An electron in a layer with an electric field, a magnetic field and a Robin wall: local-energy bounds

In effective atomic units, H = −½ d²/dz² + 20z + 2z² acts in the 1D continuum region 0 < z < 1, with ∂ψ/∂z = 2ψ at z = 0 and ψ = 0 at z = 1. The electric force is 20, towards the left wall. A magnetic field B = 2 lies in the plane of the walls, and the momentum along them centres its parabola at z = 0. Bound E, the lowest level, from both sides.

Bounds, including intermediate ones, are rounded outwards (lower ones down, upper ones up). Gaps and shortfalls come from the printed numbers.

Since 20z + 2z² ≥ 0, and the lowest level without it is at least 2.619, E ≥ 2.619.

Put z = x and write ψ = f(x). On 0 < x < 1,
  Hf = [−f″ + (40x + 4x²)f]/2.
The boundary conditions are f′(0) = 2f(0) and f(1) = 0. If f > 0 inside, E lies between the extremes of the local energy e = Hf/f (Barta). For e to stay finite, f needs f″(1) = 0.

For f = a₀ + a₁x + a₂x² + a₃x³ that means 2a₀ − a₁ = 0, a₀ + a₁ + a₂ + a₃ = 0 and a₂ + 3a₃ = 0, so f = 2 + 4x − 9x² + 3x³ = (1 − x)(2 + 6x − 3x²). Then e = (9 + 40x + 124x² − 48x³ − 6x⁴)/(2 + 6x − 3x²), which is least at x = 0 and greatest at x = 1, so 4.5 ≤ E ≤ 23.8.

Degree 4 allows:
  f = (1 − x)(1 + 3x − 6x² + 3x³) = 1 + 2x − 9x² + 9x³ − 3x⁴,
  f′ = 2 − 18x + 27x² − 12x³,
  f″ = −18 + 54x − 36x²,
  2·Hf = 18 − 14x + 120x² − 352x³ + 324x⁴ − 84x⁵ − 12x⁶,
  e = (9 + 2x + 62x² − 114x³ + 48x⁴ + 6x⁵)/(1 + 3x − 6x² + 3x³).
Expand both polynomials in x^j(1 − x)^(5 − j):
j | numerator | denominator | ratio
0 | 9 | 1 | 9.00
1 | 47 | 8 | 5.88
2 | 160 | 16 | 10.00
3 | 174 | 13 | 13.38
4 | 59 | 5 | 11.80
5 | 13 | 1 | 13.00
The denominators are positive, so f has no other zero and e is a weighted mean of the ratios. Rows 1 and 3, rounded outwards, prove 5.87 ≤ E ≤ 13.39. Subdivision sharpens that to 7.77 ≤ E ≤ 13.00, with e least near x = 0.13.

Degree 7 does better:
  f = (1 − x)(3 + 9x − 17x² − 15x³ + 51x⁴ − 40x⁵ + 11x⁶) = 3 + 6x − 26x² + 2x³ + 66x⁴ − 91x⁵ + 51x⁶ − 11x⁷,
  f′ = 6 − 52x + 6x² + 264x³ − 455x⁴ + 306x⁵ − 77x⁶,
  f″ = −52 + 12x + 792x² − 1820x³ + 1530x⁴ − 462x⁵,
  2·Hf = 52 + 108x − 540x² + 804x³ − 1554x⁴ + 3110x⁵ − 3376x⁶ + 1676x⁷ − 236x⁸ − 44x⁹,
  e = (26 + 80x − 190x² + 212x³ − 565x⁴ + 990x⁵ − 698x⁶ + 140x⁷ + 22x⁸)/(3 + 9x − 17x² − 15x³ + 51x⁴ − 40x⁵ + 11x⁶).
Expand both polynomials in x^j(1 − x)^(8 − j):
j | numerator | denominator | ratio
0 | 26 | 3 | 8.667
1 | 288 | 33 | 8.727
2 | 1098 | 130 | 8.446
3 | 2208 | 240 | 9.200
4 | 2265 | 246 | 9.207
5 | 1306 | 157 | 8.318
6 | 560 | 65 | 8.615
7 | 142 | 16 | 8.875
8 | 17 | 2 | 8.500
Rows 5 and 4, rounded outwards, prove 8.318 ≤ E ≤ 9.208. Subdivision sharpens that to 8.500 ≤ E ≤ 8.876, with e least at x = 1.

The next level is Δ ≈ 14.4 higher. Polynomials fitted to flatten e about a numerical solution's energy, checked exactly, give:
degree | lower | upper | gap/Δ | seconds
5 | 8.1 | 10.6 | 0.17 | 0.007
7 | 8.68 | 8.81 | 0.0090 | 0.01
9 | 8.734 | 8.758 | 0.0017 | 0.01
11 | 8.74572 | 8.74629 | 4.0e-5 | 0.02
14 | 8.7460009 | 8.7460039 | 2.1e-7 | 0.02

At E ≈ 8.746 the eigenfunction's series begins 1 + 2x − 8.75x² + 0.836x³ + 19.7x⁴ − 17.8x⁵, and f/3 begins 1 + 2x − 8.67x² + 0.667x³ + 22x⁴ − 30.3x⁵. The printed f of degree 7 has ⟨z⟩ ≈ 0.2409, against 0.2398 for the eigenfunction (both uncertified). Its bounds are 0.026 Δ apart, while its mean energy is only 1.7e-5 Δ above E (from unrounded values). The comparison bound falls short of the best upper bound by 0.43 Δ (potential's minimum).

The lowest level of H + gz is concave in g, with slope ⟨z⟩. Local-energy bounds put it above 8.769960 at g = 0.1, above 8.722007 at g = −0.1 and below 8.746003 at g = 0. The two chords give 0.23957 ≤ ⟨z⟩ ≤ 0.23996.